H in a harmonic wire, m = 2: bounding the mean square distance from the axis from both sides by a moment bootstrap

An electron moves at distance r from a charge 1 fixed at the origin, and at distance ρ from the z axis. A harmonic trap centred on the origin has frequency 0 along z and 0.08 across. E is the lowest level with angular momentum 2 about the z axis. In atomic units
  H = −∇²/2 + V, with V = 2ρ²/625 − 1/r.
Take it as known from a trial state that E ≤ 0.074246. The trial state's other means are not bounds, however. The task is to bound the mean square distance from the axis in the exact state, without a basis set.

The configurations are 0 ≤ ρ ≤ r. The lowest state is unique and has no nodes beyond those that its symmetry forces, so it is χ times a function of r and ρ, where χ = (x + iy)². As ∇²χ = 0, ∇²(χf) = χΔf, where Δf = ∇²f + 2∇χ·∇f/χ. Then
  |∇r|² = 1, |∇ρ|² = 1, ∇r·∇ρ = ρ/r, Δr = 6/r, Δρ = 5/ρ.
The quantity to bound is the mean of O = ρ². In the trial state, which comes from a large variational calculation, this mean is about 27.15 (computed).

Let ψ be the lowest state, ⟨X⟩ the mean of X with weight |ψ|², and g = ∇ ln(ψ/χ). For any function f, ⟨f(H − E)⟩ = 0, which after integrating by parts reads
  ⟨f|g|²/2 + f(V − E) − Δf/4⟩ = 0.
For any vector field Y, integrating by parts gives
  ⟨Y·g + div Y/2⟩ = 0,
where div includes the weight |χ|², so that div(h∇v) = ∇h·∇v + hΔv. Here Y and ∇f must stay bounded near the charges, have no jumps, and grow at most like a power, so that no boundary term is left. The bootstrap keeps a few of these identities, forgets that they come from a wave function, and allows any probability distribution of the configuration and of g that satisfies them. The bound is the most extreme mean of any allowed distribution. An identity that this distribution already satisfies can't improve it alone. One that it violates may not either, if other distributions tie with it. To prove a bound, add the identities with multipliers, so that f and Y become sums, and κ multiplies the virial theorem, ⟨|g|²/2 − V′/2⟩ = 0, where V′ is the derivative of V with respect to a dilation, which multiplies each term by its degree in length. Completing the square in g gives
  ⟨f(V − E) − κV′/2 − Δf/4 + div Y/2 − |Y|²/(2(f + κ))⟩ ≤ 0, provided that f ≥ 0 and f + κ ≥ 0.
As f ≥ 0, this stays true with E raised to 0.074246. Call the function in these brackets U. Then if O + U ≥ C everywhere, ⟨O⟩ ≥ C, and if O − U ≤ C everywhere, ⟨O⟩ ≤ C. “Proved” means that this was verified rigorously for all configurations by Bernstein subdivision. Proved bounds are rounded outwards. Limits are for ε → 0⁺, and a vanishing probability can still add to a mean that is large there. The distributions are rounded, so they meet even the kept identities only to within about 3% of their terms.

Each round scans a list of 17 simple identities for single additions, taking each f with its matching Y. It also looks for groups, by adding all the identities up to some degree and, if they gain, dropping the least useful in turn. It sets aside additions that gain too little, are numerically doubtful, or would bring more than 6 new identities or 14 in all. Of the rest it keeps the one with the largest estimate of ln(old gap/new gap)/(n + 1), even if another has a better bound. Here n is the number of identities added, and the gap is to the trial state's mean of O. Any other additions shown are picked afterwards, and only if their bounds are worse and don't nearly tie. The tests on the distributions also come afterwards, and play no part in the choice.

First the lower bound. Start with (1) and (2):
  (1) f = 1: ⟨|g|²⟩/2 + 2⟨ρ²⟩/625 − ⟨1/r⟩ − E = 0.
  (2) Y = ∇r: ⟨∇r·g⟩ + 3⟨1/r⟩ = 0.
These alone give nothing beyond the range of O itself (computed).

Round 1. Some of the candidate identities:
  (3) f = r²: ⟨r²|g|²⟩/2 − 7/2 − ⟨r⟩ + 2⟨r²ρ²⟩/625 − E⟨r²⟩ = 0.
  (4) Y = r²∇r: ⟨r²∇r·g⟩ + 4⟨r⟩ = 0.
  (5) Y = ρ∇ρ: ⟨ρ∇ρ·g⟩ + 3 = 0.
  (6) f = r: ⟨r|g|²⟩/2 − 3⟨1/r⟩/2 − 1 + 2⟨rρ²⟩/625 − E⟨r⟩ = 0.
  (7) Y = r∇r: ⟨r∇r·g⟩ + 7/2 = 0.
  (8) The virial theorem, from ⟨[H, G]⟩ = 0 for the generator G of dilations: ⟨|g|²⟩/2 − ⟨1/r⟩/2 − 2⟨ρ²⟩/625 = 0.
Adding identities to those kept so far would give (computed):
  (3) and (4): no gain (meaning under about 1% of what is left to gain)
  (5): ⟨O⟩ ≥ 17.5
  (6) and (7): no gain
  (5) and (8): ⟨O⟩ ≥ 25.0
  (8): no gain
Keep (5) and (8). With f = 0, Y = 22∇r + 10ρ∇ρ and κ = 120, ⟨O⟩ ≥ 24.9 is proved.
The allowed distribution with the smallest ⟨O⟩ is about this one (computed), which no wave function has:
  probability 1 at r = 5, ρ = 5 (perpendicular to the axis), with g = −0.183∇r − 0.417∇ρ

Round 2. Some of the candidate identities, tested on this distribution with E = 0.074246:
  (9) f = ρ²: ⟨ρ²|g|²⟩/2 − 3 − ⟨ρ²/r⟩ + 2⟨ρ⁴⟩/625 − E⟨ρ²⟩ = 0.
    Here the left side is 4.50 − 3.00 − 5.00 + 2.00 − 1.86 ≈ −3.36.
  (10) Y = ρ²∇r: ⟨ρ²∇r·g⟩ + 4⟨ρ²/r⟩ = 0.
    Here the left side is −15.0 + 20.0 ≈ 5.0.
  (6) as above.
    Here the left side is 0.90 − 0.30 − 1.00 + 0.40 − 0.37 ≈ −0.37.
  (7) as above.
    Here the left side is −3.00 + 3.50 ≈ 0.50.
  (3) as above.
    Here the left side is 4.50 − 3.50 − 5.00 + 2.00 − 1.86 ≈ −3.86.
  (4) as above.
    Here the left side is −15.0 + 20.0 ≈ 5.0.
Adding identities to those kept so far would give (computed):
  (9) and (10): ⟨O⟩ ≥ 26.04
  (6) and (7): no gain
  (3) and (4): no gain
Keep (9) and (10). Leaving one of them out would give, for example (computed):
  (9) alone: no gain
With f = 2.4 + 0.27ρ², Y = (21 + 0.4ρ²)∇r + 9.6ρ∇ρ and κ = 120, ⟨O⟩ ≥ 26 is proved.
The allowed distribution with the smallest ⟨O⟩ is about this one (computed), which no wave function has:
  probability 0.61 at r = 6.3, ρ = 6.3 (perpendicular to the axis), with g = −0.277∇r − 0.454∇ρ
  probability 0.24 at r = 2.7, ρ = 2.7 (perpendicular to the axis), with g = −0.192∇r − 0.208∇ρ
  probability 0.15 at r = 1/ε, ρ = 0 (far away, along the axis), with g = −0.172∇r

Round 3. Some of the candidate identities, tested on this distribution with E = 0.074246:
  (6) as above.
    Here the left side tends to −∞.
  (11) Y = rρ∇ρ: ⟨rρ∇ρ·g⟩ + 3⟨r⟩ + ⟨ρ²/r⟩/2 = 0.
    Here the left side tends to +∞.
  (12) f = r³: ⟨r³|g|²⟩/2 − 6⟨r⟩ − ⟨r²⟩ + 2⟨r³ρ²⟩/625 − E⟨r³⟩ = 0.
    Here the left side tends to −∞.
  (13) Y = r³∇r: ⟨r³∇r·g⟩ + 9⟨r²⟩/2 = 0.
    Here the left side tends to −∞.
  (7) as above.
    Here the left side tends to −∞.
  (3) as above.
    Here the left side tends to −∞.
  (4) as above.
    Here the left side tends to −∞.
  (14) Y = ρ³∇ρ: ⟨ρ³∇ρ·g⟩ + 4⟨ρ²⟩ = 0.
    Here the left side is −113 + 104 ≈ −9.
Adding identities to those kept so far would give (computed):
  (12) and (13): no gain
  (3) and (4): no gain
  (14): ⟨O⟩ ≥ 26.12
  (6), (7) and (11): ⟨O⟩ ≥ 27.07
Keep (6), (7) and (11). Leaving one of them out would give, for example (computed):
  (6) and (11) alone: ⟨O⟩ ≥ 26.05
  (6) and (7) alone: no gain
With f = 86.31 + 31.4r, Y = (71.33 + 18.01r − 0.06ρ²)∇r + (2.75ρ + 2.5rρ)∇ρ and κ = 150, ⟨O⟩ ≥ 27.067 is proved.
The allowed distribution with the smallest ⟨O⟩ is about this one (computed), which no wave function has:
  probability 0.747 at r = 5.52, ρ = 5.41 (at 79° to the axis), with g = −0.413∇r − 0.219∇ρ
  probability 0.18 at r = 3.2, ρ = 0 (along the axis), with g = −0.383∇r
  probability 0.073 at r = 10.7, ρ = 8.4 (at 52° to the axis), with g = −0.454∇r − 0.433∇ρ
  probability 0.13ε at r = 1/ε, ρ = 0 (far away, along the axis), with g = −0.574∇r

Round 4. Some of the candidate identities, tested on this distribution with E = 0.074246:
  (15) f = rρ²: ⟨rρ²|g|²⟩/2 − 3⟨r⟩ − 5⟨ρ²/r⟩/2 − ⟨ρ²⟩ + 2⟨rρ⁴⟩/625 − E⟨rρ²⟩ = 0.
    Here the left side is 43.2 − 16.8 − 11.1 − 27.0 + 23.7 − 13.1 ≈ −1.1.
  (16) Y = rρ²∇r: ⟨rρ²∇r·g⟩ + 9⟨ρ²⟩/2 = 0.
    Here the left side is −120 + 122 ≈ 2.
  (3) as above.
    Here the left side tends to +∞.
  (4) as above.
    Here the left side tends to −∞.
  (14) as above.
    Here the left side is −108 + 108 ≈ 0.
  (12) as above.
    Here the left side tends to +∞.
  (13) as above.
    Here the left side tends to −∞.
Adding identities to those kept so far would give (computed):
  (15) and (16): ⟨O⟩ ≥ 27.111
  (3) and (4): no gain
  (14): no gain
  (12) and (13): no gain
Keep (15) and (16). Leaving one of them out would give, for example (computed):
  (15) alone: ⟨O⟩ ≥ 27.075
With f = 92.06 + 51.6r + 0.76ρ² + 0.02rρ², Y = (87.73 + 24.9r + 0.18ρ² + 0.11rρ²)∇r + (4.2ρ + 3.3rρ)∇ρ and κ = 183, ⟨O⟩ ≥ 27.109 is proved.

Now the upper bound. Start with (1) and (2).
With f = 312.5 and Y = 104.2∇r, ⟨O⟩ ≤ 40.6 is proved.
The allowed distribution with the largest ⟨O⟩ is about this one (computed), which no wave function has:
  probability 0.89 at r = 10, ρ = 5 (at 30° to the axis), with g = −0.333∇r
  probability 0.11 at r = 5, ρ = 0 (along the axis), with g = −0.333∇r
  probability 18ε² at r = 1/ε, ρ = 1/ε (far away, perpendicular to the axis), with g = −0.333∇r

Round 1. Some of the candidate identities, tested on this distribution with E = 0.074246:
  (5) as above.
    Here the left side is −0.74 + 3.00 ≈ 2.26.
  (8) as above.
    Here the left side is 0.055 − 0.056 − 0.129 ≈ −0.130.
  (3) as above.
    Here the left side tends to +∞.
  (4) as above.
    Here the left side is −36.5 + 37.8 ≈ 1.3.
Adding identities to those kept so far would give (computed):
  (5): ⟨O⟩ ≤ 36.3
  (8): ⟨O⟩ ≤ 27.7
  (3) and (4): no gain
Keep (8). With f = 192.6, Y = 44.2∇r and κ = −120, ⟨O⟩ ≤ 27.76 is proved.
The allowed distribution with the largest ⟨O⟩ is about this one (computed), which no wave function has:
  probability 1 at r = 5, ρ = 0 (along the axis), with g = −0.609∇r
  probability 28ε² at r = 1/ε, ρ = 1/ε (far away, perpendicular to the axis), with g = −0.609∇r
  probability 0.0066ε at r = ε, ρ = 0 (at the origin, along the axis), with g = −0.609∇r

Round 2. Some of the candidate identities, tested on this distribution with E = 0.074246:
  (5) as above.
    Here the left side is 0 + 3.00 ≈ 3.00.
  (9) as above.
    Here the left side tends to +∞.
  (10) as above.
    Here the left side is −17.1 + 0 ≈ −17.1.
  (6) as above.
    Here the left side tends to +∞.
  (7) as above.
    Here the left side is −3.05 + 3.50 ≈ 0.45.
Adding identities to those kept so far would give (computed):
  (5), (9) and (10): ⟨O⟩ ≤ 27.51
  (6) and (7): no gain
  (5): no gain
Keep (5), (9) and (10). Leaving one of them out would give, for example (computed):
  (5) and (9) alone: no gain
  (9) and (10) alone: no gain
With f = 251.37 + 0.12ρ², Y = (63.8 + 0.3ρ²)∇r + 2.34ρ∇ρ and κ = −120, ⟨O⟩ ≤ 27.52 is proved.
The allowed distribution with the largest ⟨O⟩ is about this one (computed), which no wave function has:
  probability 0.64 at r = 6.4, ρ = 6.4 (perpendicular to the axis), with g = −0.558∇r − 0.11∇ρ
  probability 0.21 at r = 2, ρ = 2 (perpendicular to the axis), with g = −0.493∇r − 0.035∇ρ
  probability 0.15 at r = 1/ε, ρ = 0 (far away, along the axis), with g = −0.486∇r

Round 3. Some of the candidate identities, tested on this distribution with E = 0.074246:
  (7) as above.
    Here the left side tends to −∞.
  (3) as above.
    Here the left side tends to +∞.
  (17) Y = r²ρ∇ρ: ⟨r²ρ∇ρ·g⟩ + 3⟨r²⟩ + ⟨ρ²⟩ = 0.
    Here the left side tends to +∞.
  (4) as above.
    Here the left side tends to −∞.
  (12) as above.
    Here the left side tends to +∞.
  (13) as above.
    Here the left side tends to −∞.
  (11) as above.
    Here the left side tends to +∞.
  (14) as above.
    Here the left side is −113 + 108 ≈ −5.
  (6) as above.
    Here the left side tends to +∞.
Adding identities to those kept so far would give (computed):
  (3) and (4): no gain
  (12) and (13): no gain
  (3), (7), (11) and (17): ⟨O⟩ ≤ 27.31
  (14): ⟨O⟩ ≤ 27.48
  (6) and (7): no gain
Keep (3), (7), (11) and (17). Leaving one of them out would give, for example (computed):
  (3), (7) and (17) alone: no gain
  (3), (7) and (11) alone: no gain
With f = 512.6 + 0.5r² + 0.5ρ², Y = (152.7 + 6.2r + 0.58ρ²)∇r + (7.64ρ + 0.74rρ + 0.03r²ρ)∇ρ and κ = −109, ⟨O⟩ ≤ 27.317 is proved.
One more round was tried, but did not end in a better proved bound.

Together, 27.109 ≤ ⟨O⟩ ≤ 27.317.